Ten quantum particles joined as a tree with five leaves: bounds from springs

Ten distinguishable particles of mass 1, except that numbers 7 and 9 have mass 10, move in the three-dimensional continuum at zero total momentum. They are bonded along 1–2, 1–3, 1–5, 1–6, 2–7, 2–9, 3–4, 7–8, 9–10, and H = Σpᵢ²/2mᵢ + Σ_bonds v(r), with ħ = 1. Bound the ground-state energy E for v = ln r and v = r³.

Bounds are rounded outwards (lower ones down, upper ones up), and the constants in their formulas in the safe direction. Percentages come from the printed numbers.

If the kinetic energy is at least Σap², with each p conjugate to its bond, then E is at least the sum of the lowest levels e(a) of ap² + v. The naive split divides each particle's 1/2m equally among its bonds. Any springs kr²/2 on the bonds give a split that wastes nothing: if their ground state has ⟨r²⟩ = (3/2)D on a bond, then a = kD²/2 and p = Σₗ⟨rₗ·r⟩pₗ/⟨r²⟩ (optimized Hall–Post). In the tables D, a and e are rounded down in turn, and sums count each bond of a row. For k = 1 the normal modes' z = ω² solve (z − 1)(10z² − 12z + 1)(10z⁶ − 122z⁵ + 531z⁴ − 1033z³ + 902z² − 312z + 28) = 0, and are 0.0901, 0.135, 0.547, 1, 1.10, 1.11, 2.29, 2.88, 5.25, so Σω = ΣD ≈ 10.01.
bonds | naive a | D | a
1–2 | 1/8 + 1/6 = 7/24 | 1.122534 | 0.630041
1–3 | 1/8 + 1/4 = 3/8 | 1.224660 | 0.749896
1–5, 1–6 | 1/8 + 1/2 = 5/8 | 1.300567 | 0.845737
2–7, 2–9 | 1/6 + 1/40 = 23/120 | 0.807462 | 0.325997
3–4 | 1/4 + 1/2 = 3/4 | 1.352575 | 0.914729
7–8, 9–10 | 1/40 + 1/2 = 21/40 | 1.046934 | 0.548035

For v = ln r, scaling gives e(a) ≥ 1.04433 + (ln a)/2. The best springs obey k ∝ 1/D, solved by iteration (0.1 s) and rounded.
bond | naive e | e at k = 1 | tuned k | D | a | e
1–2 | 0.4282 | 0.8133 | 0.57 | 1.4516 | 0.6005 | 0.7893
1–3 | 0.5539 | 0.9004 | 0.46 | 1.8073 | 0.7512 | 0.9012
1–5 (×2) | 0.8093 | 0.9605 | 0.41 | 2.0141 | 0.8316 | 0.9521
2–7 (×2) | 0.2183 | 0.4838 | 1 | 0.8310 | 0.3452 | 0.5125
3–4 | 0.9004 | 0.9997 | 0.38 | 2.1809 | 0.9037 | 0.9937
7–8 (×2) | 0.7221 | 0.7436 | 0.63 | 1.3182 | 0.5473 | 0.7429
Summing over bonds gives E ≥ 5.3819 (naive), 7.0892 (k = 1) and 7.0992 (tuned k). Parabolas α + 0.646 kr²/2 that touch v lie above it, so envelope theory gives Σα + (3/2)Σω ≤ −0.0269 + 11.1934 × √0.646, and E ≤ 8.9697. A Gaussian with variances sD has ⟨H⟩ ≤ 2.7984/s + 4.5 ln s + 4.9470, so E ≤ 7.3094 at s = 0.622. Write it as exp(−ρ²/4s). Any function of this hyperradius ρ sees at most −0.41458∇² + 9 ln ρ − 9.7155 in 27 dimensions, the operator that reproduces those terms, so E ≤ 7.2815. On a tree, a product of two-body ground states has no cross terms, so E ≤ 5 e(1) + 4 e(11/20) ≤ 8.2034, as e(1) ≤ 1.04434.
Thus 7.0992 ≤ E ≤ 7.2815. Relative to ⟨T⟩ = 4.5, the three splits fall short by 42%, 4.3% and 4.1%, and the envelope misses by 38%. Tuning the springs closes 5% of the gap left at k = 1.

For v = r³, scaling gives e(a) ≥ 3.45056 a^(3/5). The best springs obey k ∝ √D, solved by iteration (0.1 s) and rounded.
bond | naive e | e at k = 1 | tuned k | D | a | e
1–2 | 1.647 | 2.61523 | 0.93 | 1.172610 | 0.639381 | 2.63842
1–3 | 1.915 | 2.90328 | 0.96 | 1.249253 | 0.749103 | 2.90144
1–5 (×2) | 2.602 | 3.12054 | 0.98 | 1.315481 | 0.847940 | 3.12542
2–7 (×2) | 1.280 | 1.76123 | 0.81 | 0.889728 | 0.320604 | 1.74369
3–4 | 2.903 | 3.27088 | 1 | 1.354184 | 0.916907 | 3.27555
7–8 (×2) | 2.344 | 2.40532 | 0.9 | 1.103698 | 0.548167 | 2.40567
Summing over bonds gives E ≥ 18.917 (naive), 23.36357 (k = 1) and 23.36497 (tuned k). Parabolas α + 3.2 kr²/2 that touch v lie below it, so envelope theory gives Σα + (3/2)Σω ≥ −4.304 + 14.475 × √3.2, and E ≥ 21.589. A Gaussian with variances sD has ⟨H⟩ ≤ 3.6189/s + 71.855 s^(3/2), so E ≤ 23.444 at s = 0.257. Functions of its hyperradius see at most −0.53614∇² + 0.49847 ρ³ in 27 dimensions, so E ≤ 23.430. On a tree, a product of two-body ground states has no cross terms, so E ≤ 5 e(1) + 4 e(11/20) ≤ 26.895, as e(1) ≤ 3.45057.
Thus 23.36497 ≤ E ≤ 23.430. Relative to the best upper bound, the three splits fall short by 19%, 0.28% and 0.28%, and the envelope misses by 7.9%. Tuning the springs closes 2% of the gap left at k = 1.